Bounds on the lowest ²Σ⁺ and ⁴Σ⁺ levels of BH₃⁵⁺ (line with spacings R, 3R/2 and R, R = 1.25 bohr)

Three electrons move in the continuum around fixed nuclei: H(1), B, H(2) and H(3) lie on a line in that order, with spacings R, 3R/2 and R, where R = 1.25. In atomic units Ĥ = h₁ + h₂ + h₃ + 1/r₁₂ + 1/r₁₃ + 1/r₂₃, with h = −∇²/2 − 1/r_H(1) − 5/r_B − 1/r_H(2) − 1/r_H(3). Energies omit the nuclear repulsion, 1/1.25 + 5/1.25 + 5/1.875 + 1/3.125 + 5/3.125 + 1/4.375 ≈ 9.615. The point group is C∞v, of whose rotations about the z axis only multiples of 45° are used to sort the states. In each of the sectors ²Σ⁺ (totally symmetric) and ⁴Σ⁺, the levels are E₀ ≤ E₁ ≤ …, with each multiplet counted once. Enclose E₀.

Bounds are rounded outwards (lower ones and ρ down, upper ones up). Percentage gaps come from the printed numbers.

The simplest bound unites the centres. With the hydrogen-like g_A = −∇²/2 − 8/r_A, h = (1/8)g_H(1) + (5/8)g_B + (1/8)g_H(2) + (1/8)g_H(3), so dropping the repulsion and filling each g's shells gives at least −72 for doublets (1s² 2s) and −48 for quartets (1s 2s 2p). The states of h below −1.44 are counted by the eigenvalues above 1 of its Birman–Schwinger kernel. Expanding that in 2024 Sturmians, with a bound on the rest, shows that eigenvalue number 32 is at most 0.991, so there are only 31: 11×σ + 6×π + 3×δ + φ. Gaussian orbitals |i⟩ approximate those, and 7×σ + 3×π + δ more allow for correlation. Bounds on their residuals prove h ≥ Σ eᵢ|i⟩⟨i| − 1.44(1 − P), where P projects on all 46. These are the main ones used below, with their radius about the centre of charge, their mean inverse distance from each kind of centre (which shows where they sit) and their e:

orbital | √⟨r²⟩ | ⟨1/r_H(1)⟩ | ⟨1/r_B⟩ | ⟨1/r_H(2)⟩ | ⟨1/r_H(3)⟩ | e
1σ | 0.584 | 0.80 | 5.01 | 0.53 | 0.32 | −14.169
2σ | 1.37 | 1.30 | 1.23 | 0.49 | 0.29 | −5.084
3σ | 1.21 | 0.60 | 1.21 | 0.79 | 0.40 | −4.782
1π | 1.14 | 0.70 | 1.30 | 0.50 | 0.31 | −4.633
4σ | 1.9 | 0.40 | 0.67 | 1.25 | 0.82 | −3.559
5σ | 2.0 | 0.97 | 0.74 | 0.47 | 0.39 | −2.913
1δ | 1.9 | 0.50 | 0.64 | 0.43 | 0.30 | −2.570
1φ | 2.9 | 0.35 | 0.40 | 0.34 | 0.27 | −1.663

Without repulsion a configuration has its bare energy, the sum of its e. Bazley's projection restores part of the repulsion: by Cauchy–Schwarz, 1/r₁₂ is at least the operator that is (Q r₁₂ Q)⁻¹ on a set Q of orbital pairs and 0 elsewhere. One use of it is to split Ĥ into pairs, as half the sum of hᵢ + hⱼ + 2/rᵢⱼ. Each term is then above −17.358 (³Σ⁺) as a triplet and −22.994 (¹Σ⁺) as a singlet. That gives (3/4)(−17.358 − 22.994) ≥ −30.264 for doublets, which have on average 3/2 pairs of each kind, and (3/2)(−17.358) ≥ −26.037 for quartets, whose three pairs are all triplets. With the three projected repulsions kept together, a state with an electron outside P is only known to lie above the other two electrons' bound plus that electron's −1.44. That is a ceiling on the bounds, at −25.566 − 1.44 = −27.006 for doublets and −18.227 − 1.44 = −19.667 for quartets. With all pairs in Q, the sectors with the lowest bounds are:

sector | lowest configuration | bare | configurations | E₀ ≥
²Σ⁺ | (1σ)² 2σ | −14.169 − 14.169 − 5.084 = −33.422 | 4102 | −28.741
²Π | (1σ)² 1π | −14.169 − 14.169 − 4.633 = −32.971 | 5513 | −28.132
²Δ | (1σ)² 1δ | −14.169 − 14.169 − 2.570 = −30.908 | 3980 | −27.037
²Φ | (1σ)² 1φ | −14.169 − 14.169 − 1.663 = −30.001 | 2577 | ceiling
⁴Σ⁺ | 1σ 2σ 3σ | −14.169 − 5.084 − 4.782 = −24.035 | 1752 | −21.644
⁴Π | 1σ 2σ 1π | −14.169 − 5.084 − 4.633 = −23.886 | 2622 | −21.097
⁴Σ⁻ | 1σ (1π)² | −14.169 − 4.633 − 4.633 = −23.435 | 1188 | −20.556
⁴Δ | 1σ 2σ 1δ | −14.169 − 5.084 − 2.570 = −21.823 | 1850 | −19.765
⁴Φ | 1σ 1π 1δ | −14.169 − 4.633 − 2.570 = −21.372 | 1198 | ceiling

The next bare energies in ²Σ⁺ are (1σ)² 3σ at −33.120, (1σ)² 4σ at −31.897 and (1σ)² 5σ at −31.251. The next bare energies in ⁴Σ⁺ are 1σ 2σ 4σ at −22.812, 1σ 3σ 4σ at −22.510 and 1σ 2σ 5σ at −22.166. With Q limited to pairs of the lowest orbitals (37 s in all), the ceiling and the first two levels' bounds are:

orbitals | ²Σ⁺ ceiling | E₀ ≥ | E₁ ≥ | ⁴Σ⁺ ceiling | E₀ ≥ | E₁ ≥
2 | −27.480 | −30.823 | −29.600 | −20.392 | −23.121 | −22.512
3 | −27.427 | −29.547 | −29.212 | −20.243 | −21.893 | −21.797
5 | −27.423 | −29.543 | −29.207 | −19.773 | −21.893 | −21.797
7 | −27.410 | −29.194 | −29.175 | −19.754 | −21.782 | −20.923
12 | −27.401 | −29.180 | −29.139 | −19.731 | −21.754 | −20.898
18 | −27.385 | −29.158 | −29.116 | −19.729 | −21.743 | −20.874
31 | −27.377 | −29.147 | −29.098 | −19.721 | −21.731 | −20.866
37 | −27.312 | −29.068 | −28.998 | −19.695 | −21.690 | −20.822
46 | −27.006 | −28.741 | −28.646 | −19.667 | −21.644 | −20.777

For a normalized ψ of K symmetrized correlated Gaussians, λ = ⟨Ĥ⟩ is an upper bound and r = (Ĥ − λ)ψ is the residual. If λ < ρ ≤ E₁, then (Ĥ − E₀)(Ĥ − ρ) ≥ 0, which gives Temple's E₀ ≥ λ − ‖r‖²/(ρ − λ). Even with half its kinetic energy, h is certified to stay above −30. So with T the electrons' kinetic energy and any s > 0, Ĥ + c ≥ (T + s)/2 for c = 90 + s/2. Dividing the product by Ĥ + c discounts the residual's short wavelengths, and gives the weighted bound E₀ ≥ λ − μ(ρ + c)/(ρ − λ) for a certified μ ≥ 2⟨r|(T + s)⁻¹|r⟩. Both norms are rounded up far enough to cover the rounding of λ.

In ²Σ⁺ the bound on E₁, −28.646, is below the best λ, so Lehmann's matrix form of both bounds treats two Ritz functions together, which only needs ρ ≤ E₂. Bazley's bound on that level is −27.927. With ρ = −27.927, s = 20 and c = 100, the bounds on E₀ are:

K | λ₀ | λ₁ | unweighted bound | weighted bound | seconds
16 | −28.382 | −28.290 | −464.1 | −52.027 | 0.8
32 | −28.459 | −28.364 | −235.8 | −37.343 | 2.5
64 | −28.487 | −28.387 | −132.1 | −30.677 | 9.1
128 | −28.494 | −28.393 | −84.9 | −29.038 | 32
256 | −28.496 | −28.395 | −59.1 | −28.594 | 130

⁴Σ⁺ has ρ = −20.777, s = 20 and c = 100:

K | λ | ‖r‖² | μ | Temple's bound | weighted bound | seconds
4 | −21.277 | 137 | 0.295 | −295.3 | −68.019 | 0.2
8 | −21.419 | 93.1 | 0.149 | −166.5 | −39.806 | 0.4
16 | −21.533 | 70.9 | 0.0907 | −115.4 | −31.038 | 1.0
32 | −21.581 | 43.4 | 0.0327 | −75.6 | −24.804 | 2.7
64 | −21.597 | 28.5 | 0.0105 | −56.4 | −22.612 | 10
128 | −21.602 | 13.7 | 0.00276 | −38.3 | −21.868 | 36
256 | −21.6035 | 7.44 | 0.000569 | −30.61 | −21.6581 | 150

In the last row ρ − λ = 0.8265, so the weighted bound subtracts 0.000569·79.223/0.8265 ≤ 0.0546.

Here are the lower bounds together. In brackets is each one's gap to the best upper bound, relative to the ionization energy (the ion's ground energy, from a separate trial function, less this level's upper bound: −25.339 + 28.496 = 3.157 for ²Σ⁺) and the mean electron repulsion (2.160 for ⁴Σ⁺).

method | ²Σ⁺ | ⁴Σ⁺
united centres | −72 (1378%) | −48 (1222%)
bare | −33.422 (156%) | −24.035 (113%)
pairs | −30.264 (56%) | −26.037 (205%)
Bazley, 46 orbitals | −28.741 (7.8%) | −21.644 (1.9%)
Temple | −59.1 (969%) | −30.61 (417%)
weighted | −28.594 (3.1%) | −21.6581 (2.5%)
E₀ ∈ | [−28.594, −28.496] | [−21.644, −21.6035]

⁴Σ⁺ − ²Σ⁺ is in [6.852, 6.9905], and the first row whose bound on ⁴Σ⁺ proves that order is "bare". Adding at least 9.615 for the centres puts ²Σ⁺ above −18.979, at least 3.493 above separated ground-state B³⁺ + H + H⁺ + H⁺ (at most −(5 − 5/16)² − 1/2 ≤ −22.472, by a screened 1s² trial function). Adding at least 9.615 for the centres puts ⁴Σ⁺ above −12.029, at least 1.471 above separated ground-state B⁴⁺ + H + H + H⁺ (−25/2 − 1/2 − 1/2 = −13.5). The lowest doublet is ²Σ⁺, as the same methods give ²Π ≥ −28.132, ²Δ ≥ −27.037 and at least −27.006 in every other sector. The lowest quartet is ⁴Σ⁺, as the same methods give ⁴Π ≥ −21.097, ⁴Σ⁻ ≥ −20.556, ⁴Δ ≥ −19.765 and at least −19.667 in every other sector. The last trial functions have these means, which are not bounds (Σ runs over the electrons or their pairs, and equivalent centres are averaged):

state | kinetic energy | r₁₂ | Σ1/rᵢⱼ | Σ1/r_H(1) | Σ1/r_B | Σ1/r_H(2) | Σ1/r_H(3)
²Σ⁺ | 23.287 | 1.33 | 4.201 | 2.101 | 10.083 | 2.215 | 1.253
⁴Σ⁺ | 16.614 | 1.77 | 2.160 | 2.674 | 6.912 | 2.015 | 1.129